Bosons with attraction between neighbours on the face-centred cubic lattice at filling 1/2

Each site of the infinite face-centred cubic lattice holds any number of bosons, n = b†b. A site has 12 neighbours.
H = −Σ_⟨ij⟩ K_ij − (3/2) Σ_⟨ij⟩ n_i n_j + Σ u_i, with K_ij = b_i†b_j + h.c. and u = 30n(n − 1).
Bound e, the lowest energy per site at mean density ⟨n⟩ = 1/2.

Bounds are rounded outwards (lower ones down, upper ones up). Gaps come from the printed numbers.

Anderson's bound writes H as a sum of overlapping cluster Hamiltonians h, each at least its lowest level. A chemical potential handles the density: replacing u by v = u + 12.4n shifts e by 6.2. Each h conserves N = Σ n, so small N can be diagonalized (levels at or near the minimum are rounded down, to certified floors). For the tail of large N, h is bounded by a sum of one-site floors, since ±K_ij ≤ n_i + n_j, and 2n_i n_j ≤ n_i² + n_j².
A bond has h = −K₁₂ − (3/2)n₁n₂ + (1/12)(v₁ + v₂). On |1, 1⟩, |2, 0⟩ (symmetrized) it is [17/30, −2; −2, 106/15]. For N = 0…2 the lowest levels are 0, 0.033, 0.0005. For whole n the floor is 1.75n² − (37/15)n ≥ 3n − 59/15 on each end, so h ≥ 3N − 118/15, which is at least 1.1333 from N = 3 on. So e ≥ −6.2 + 6 × 0 ≥ −6.200.

For the star of bonds around a site, let h be 0.5u + 5.72n at the centre, plus the mean of 0.5u + 5.64n − 6K − 9n n_centre over its 12 neighbours. For N = 0…10 the lowest levels are 0, −0.05, −0.106, −0.162, −0.214, −0.255, −0.2791, −0.2792, −0.247, −0.174, −0.046, and none is below 0.154 from there to N = 20. For whole n the floor is 10.5n² − 15.28n ≥ 1.4n − 6.18 on the centre and 0.875n² − 1.28n ≥ 1.4n − 1.86 on each of 12 tips, so h ≥ 1.4N − 28.5, which is at least 0.9 from N = 21 on. The stars add up to H with u replaced by u + 11.36n, so e ≥ −5.68 − 0.2792 ≥ −5.960.

Trial states bound e from above. The best Gutzwiller product of one-site states that was found has probabilities P(0), P(1), … ≈ 0.510, 0.480, 0.010, <0.001, … with |⟨b⟩| = 0.59. From its unrounded amplitudes, on-site energy 0.606, neighbours' interaction −2.25 and hopping −4.23 give e ≤ −5.874. Products of clusters of 2 sites, holding 1/12 of the bonds, give −5.875. Those of 3 sites, holding 1/6 of the bonds, give −5.876. Those of 4 sites, holding 1/4 of the bonds, give −5.877.

In the table, a cluster's bonds first have equal weights within a class, each with its share of its ends. Then each u, n, K_ij and n_i n_j gets its own weight. The chemical potential is optimized for every entry. Sectors up to the listed N are certified one by one, on symmetric states, which hold the lowest level by Perron–Frobenius. A 4-clique is four mutually bonded sites, and also counts as two triangles on one bond. Gaps from the reweighted bounds to −5.877 are relative to T = 4.24, the size of the hopping energy in the cluster product.
clusters | sites | N ≤ | states in the largest sector | e ≥ (equal) | e ≥ (reweighted) | gap | seconds
bonds | 2 | 24 | 13 | −6.199 | −6.199 | 7.6% | 0.06
triangles | 3 | 5 | 5 | −6.103 | −6.103 | 5.3% | 0.03
4-cliques | 4 | 6 | 9 | −6.070 | −6.070 | 4.6% | 0.03
two triangles on one bond | 4, 4, 4 | 6 | 30 | −6.070 | −6.070 | 4.6% | 0.1
stars | 13 | 22 | 4224 | −5.960 | −5.960 | 2.0% | 2

For the stars, leaving the weights of n or of u unoptimized gives −5.960 or −5.960. With all weights free, also making equivalent sites agree on every P(n) up to n = 4 adds nothing visible. At the reweighted optimum (−5.960) the 13-site cluster has N = 6 and 7 with weights 0.50 and 0.50, and P(n) ≈ 0.509, 0.482, 0.009, <0.001, … on a site of degree 12, against 0.510, 0.480, 0.010, <0.001, … in the cluster product. Thus −5.960 ≤ e ≤ −5.877.

With the hopping scaled by s, using reweighted stars:
s | e ≥ | Gutzwiller e ≤ | its largest |⟨b⟩|
1/4 | −4.524 | −3.038 | 0.53
1/2 | −4.611 | −3.905 | 0.55
3/4 | −4.956 | −4.852 | 0.57
5/4 | −7.097 | −6.964 | 0.61
3/2 | −8.287 | −8.113 | 0.63
2 | −10.787 | −10.550 | 0.65
As e is concave in s, the true hopping energy at s = 1 is at least (−8.287 + 5.877)/0.5 = −4.82 and at most (−5.877 + 4.956)/0.25 = −3.684.